Certified correlations of the spin-½ XYZ chain

Each site n ∈ ℤ has a spin Sₙ of length ½ (ħ = 1), and

H = Σₙ [−SˣₙSˣₙ₊₁ − 0.5 SʸₙSʸₙ₊₁ + 0.5 SᶻₙSᶻₙ₊₁].

Bound the mean of O = SᶻₙSᶻₙ₊₂, averaged over n, in every ground state, and then other correlations.

Bounds are rounded outwards (lower ones down, upper ones up). Widths come from the printed bounds.

The spectrum of O runs from −0.25 to 0.25. A matrix-product state of bond dimension χ = 48 has energy at most U = −0.3086 per site. A ground state of H is a trial state for H + tΣₙO, so if that operator's energy is at least L(t), then t⟨O⟩ ≥ L(t) − U.

For t = 0.5, that operator is the sum of the translates of

K = −0.5 Sˣ₁Sˣ₂ − 0.5 Sˣ₂Sˣ₃ − 0.25 Sʸ₁Sʸ₂ − 0.25 Sʸ₂Sʸ₃ + 0.25 Sᶻ₁Sᶻ₂ + 0.25 Sᶻ₂Sᶻ₃ + 0.5 Sᶻ₁Sᶻ₃.

The sectors of K begin at −0.3431 for even parity under Π(−1)^(s − m) and −0.3431 for odd. The lowest is a root of 512λ³ − 64λ² − 56λ + 9. So ⟨O⟩ ≥ (−0.344 + 0.3086)/0.5 ≥ −0.071.

For t = −0.5, take

K = −0.5 Sˣ₁Sˣ₂ − 0.5 Sˣ₂Sˣ₃ − 0.25 Sʸ₁Sʸ₂ − 0.25 Sʸ₂Sʸ₃ + 0.25 Sᶻ₁Sᶻ₂ + 0.25 Sᶻ₂Sᶻ₃ − 0.5 Sᶻ₁Sᶻ₃.

The sectors of K begin at −0.392 for even parity and −0.392 for odd. The lowest is a root of 512λ³ + 64λ² − 56λ − 1. So ⟨O⟩ ≤ (−0.392 + 0.3086)/(−0.5) ≤ 0.167.

Averaged over translations, any state's density matrix on S₁…S₇ has equal marginals on its first and last six spins. Minimizing the energy over all such matrices, at round values of t picked with hindsight from the optimization below, gives:

t | L(t) | ⟨O⟩
−0.5 | −0.354 | ≤ 0.091
−0.2 | −0.3249 | ≤ 0.082
−0.1 | −0.3191 | ≤ 0.105
0.2 | −0.3108 | ≥ −0.011
0.5 | −0.313 | ≥ −0.009
1 | −0.342 | ≥ −0.034

With t optimized for each side, and shown rounded, the interval closes as follows. Each row rests on separate certificates, which are not printed. Widths are fractions of the operator's spectral range.

cluster | L(0) | best t (lower, upper) | ⟨O⟩ | width | time
S₁S₂S₃ | −0.342 | 0.548, −0.69 | −0.069 to 0.163 | 46% | 0.02 s
S₁…S₄ | −0.342 | 0.548, −0.69 | −0.069 to 0.163 | 46% | 0.03 s
S₁…S₅ | −0.322 | 0.48, −0.37 | −0.021 to 0.106 | 25% | 0.04 s
S₁…S₆ | −0.322 | 0.48, −0.37 | −0.021 to 0.106 | 25% | 0.08 s
S₁…S₇ | −0.3150 | 0.3369, −0.2684 | −0.006 to 0.079 | 17% | 0.7 s

Without any U, S₁…S₇ allows −0.25 to 0.25; with U = −0.24999 (χ = 1), −0.092 to 0.186; with U = −0.3059 (χ = 2), −0.014 to 0.089.

The same method bounds other means. The last two columns, from the density matrix that gives L(0) and from the trial state, are uncertified.

operator | spectral range | proved on S₁…S₇ | width | at L(0) | trial state
SˣₙSˣₙ₊₁ | 0.5 | 0.161 to 0.221 | 12% | 0.193 | 0.199
SʸₙSʸₙ₊₁ | 0.5 | 0.086 to 0.154 | 14% | 0.122 | 0.110
SᶻₙSᶻₙ₊₁ | 0.5 | −0.154 to −0.086 | 14% | −0.122 | −0.110
SˣₙSˣₙ₊₂ | 0.5 | 0.081 to 0.193 | 22% | 0.140 | 0.151
SᶻₙSᶻₙ₊₂ | 0.5 | −0.006 to 0.079 | 17% | 0.034 | 0.027
SʸₙSʸₙ₊₂ | 0.5 | −0.006 to 0.079 | 17% | 0.034 | 0.027
SˣₙSˣₙ₊₃ | 0.5 | 0.071 to 0.192 | 24% | 0.136 | 0.146
SᶻₙSᶻₙ₊₃ | 0.5 | −0.079 to 0.007 | 17% | −0.033 | −0.017
SʸₙSʸₙ₊₃ | 0.5 | −0.007 to 0.079 | 17% | 0.033 | 0.017

The signs of ⟨SᶻₙSᶻₙ₊₂⟩, ⟨SʸₙSʸₙ₊₂⟩, ⟨SᶻₙSᶻₙ₊₃⟩ and ⟨SʸₙSʸₙ₊₃⟩ stay open.